Extinction rate of a population with infection, hopping and death by crowding

Each site of an infinite chain is empty (0) or holds a particle (1). Strings of adjacent sites change as follows:
1 → 0 at rate 1
10 → 11 and 01 → 11 at rate 0.25 each
10 → 01 and 01 → 10 at rate 1.5 each
111 → 101 at rate 1
Bound the gap α above the empty state: the supremum of the rates at which the mean particle number decays exponentially from every finite start.

Bounds are rounded outwards (lower ones down, upper ones up). Percentages come from the printed bounds.

Let [w] count the occurrences of a pattern w, with * for any site, and let a prime denote the expected rate of change. Empty sites can be eliminated, as in [10] = [1] − [11]. Then
[1]′ = −0.5[1] − 0.5[11] − [111]
[11]′ = 0.5[1] − 5.5[11] + 3.5[1*1] − 2.5[111]
[1*1]′ = 3.5[11] − 8[1*1] − 0.5[111] + 3.5[1**1] − 0.25[1*11] − 0.25[11*1] − 2[1111]
[111]′ = 0.5[11] + 0.5[1*1] − 8[111] + 1.75[1*11] + 1.75[11*1] − 2.5[1111]

Lower bounds. These equations need not close. It is enough to find a combination F, at least a multiple of the particle number, with F′ ≤ −γF in every finite configuration; then α ≥ γ.
- F = [1] has F′ = −0.5[1] − 0.5[11] − [111]. On the configurations 1, 11, 101, 111, 1001, 1011, 1101, 1111, −F′/F is 0.50, 0.75, 0.50, 1.17, 0.50, 0.67, 0.67, 1.38. In general −F′ − 0.5F = 0.5[11] + [111] ≥ 0, so α ≥ 0.5.
- F = 10[1] − [11] = 9[1] + [01] has F′ = −5.5[1] + 0.5[11] − 3.5[1*1] − 7.5[111]. On the configurations 1, 11, 101, 111, 1001, 1011, 1101, 1111, −F′/F is 0.55, 0.55, 0.73, 0.95, 0.55, 0.67, 0.67, 1.15. In general −F′ − 0.55F = 0.05[11] + 3.5[101] + 11[111] ≥ 0, so α ≥ 0.55.
- F = 50[1] − 8[11] − 4[1*1] − 4[111] = 34[1] + 12[01] + 4[001] + 8[011] has F′ = −29[1] + 3[11] + 2[1*1] + 4[111] − 14[1**1] − 6[1*11] − 6[11*1] + 18[1111]. On the configurations 1, 11, 101, 111, 1001, 1011, 1101, 1111, −F′/F is 0.58, 0.60, 0.58, 0.60, 0.72, 0.74, 0.74, 0.64. In general −F′ − 0.58F = 0.96[11] + 0.32[101] + 0.68[0110] + 14[1001] + 20[1011] + 20[1101] + 7.32[1111] ≥ 0, so α ≥ 0.58.

Upper bounds. Ending the process once its particles span more than 3 sites only speeds the decay. The shapes 1, 11, 101, 111 then have the generator G = [[−1.5,0.5,0,0], [2,−5.5,3,0.5], [2,3,−9,0.5], [0,2,2,−7.5]]. The vector f = (34, 31, 21, 16) has −Gf = (35.5, 31.5, 20, 16) ≤ 1.05f, so α ≤ 1.05. Widths 2, 4, 6, 9, 12 with f optimized give 1.27, 0.888, 0.732, 0.647, 0.621 (the last in 4 s).

An F with F′ ≥ −γF likewise gives α ≤ γ. Linear programs over the patterns up to each length, verified in integers, give:
length | α ≥ | α ≤ | seconds
1 | 0.500 | 2.00 | 0.2
2 | 0.550 | 1.42 | 0.2
3 | 0.584 | 0.902 | 0.2
4 | 0.599 | 0.770 | 0.3
5 | 0.605 | 0.700 | 0.4
6 | 0.607 | 0.665 | 0.7
8 | 0.609 | 0.632 | 11

So 0.609 ≤ α ≤ 0.621, a width of 1.9% of the upper bound. Counts of single sites reach 81% of the upper bound.